Onsager's bound for 83 ions in a round harmonic trap

83 classical point ions move in three dimensions: 8 of kind A (charge q = 1, stiffness s = 1), 25 of kind B (charge q = 2, stiffness s = 2) and 50 of kind C (charge q = 1, stiffness s = 6). A pair at distance r has the energy qq′/r, and the trap gives each particle qsρ²/2, where ρ is its distance from the centre. A charge 4 of the same sign is fixed at the centre. Enclose the lowest energy E₀.

Bounds are rounded outwards (lower ones down, upper ones up). Percentage gaps come from the printed bounds.

Onsager's idea is to smear each charge over a ball of radius a. By Newton's theorem that can only lower the repulsions, and it adds the self-energy 3q²/(5a). The result is a charged fluid, whose energy is convex in its density, so it can't lie below the fluid's equilibrium.

The fluid. A layer that encloses the charge y balances at ρ³ = y/s, and adds (3/2)(sy²)^(1/3) per unit charge, whose integral is 0.9(sy⁵)^(1/3). Stiffer kinds lie inside, with empty gaps between them.
kind | y | ρ | energy
C | 4 to 54 | 0.874 to 2.08 | 1245.2
B | 54 to 104 | 3 to 3.733 | 1733.2
A | 104 to 112 | 4.703 to 4.82 | 272.1
The total is 3250.5.

Smearing also raises a particle's trap energy by (3/10)qsa². The two costs are least at a³ = q/s, when the ball has the fluid's density, and then total 0.9q²/a. The table uses the unrounded a.
kind | a | cost each | cost in all
A | 1 | 0.9 | 7.2
B | 1 | 3.6 | 90.0
C | 0.5503 | 1.63541 | 81.8
Subtracting 179.0 gives E₀ ≥ 3071.5.

The best of 300 numerical descents gives 3071.5 ≤ E₀ ≤ 3092.4. Its particles lie at these ρ:
kind | fluid | crystal | 2a | median distance to the nearest particle of any kind
A | 4.70–4.82 | 8 at 4.63–4.64 | 2.00 | 2.38
B | 3.00–3.73 | 25 at 3.32–3.35 | 2.00 | 1.76
C | 0.87–2.08 | 8 at 1.07–1.11, 42 at 1.55–1.79 | 1.10 | 0.86

Overlapping balls account for 1.7% of the gap (uncertified, from unrounded values): 143 CC pairs within 1.10, the closest at 0.82. The rest is the smeared crystal's energy above the fluid's. Relative to the correlation energy, 158.1, by which the crystal undercuts the 3250.5 of the fluid, the gap is 13%. Other shapes, each at its best size, do no better:
smearing | lower bound | gap
hollow spheres | 3062.6 | 19%
Gaussian clouds | 3065.4 | 17%
balls of one radius, 0.729 | 3055.4 | 23%

By the virial theorem the trap holds a third of E₀, so in any ground state its energy is between 1023.8 and 1030.8.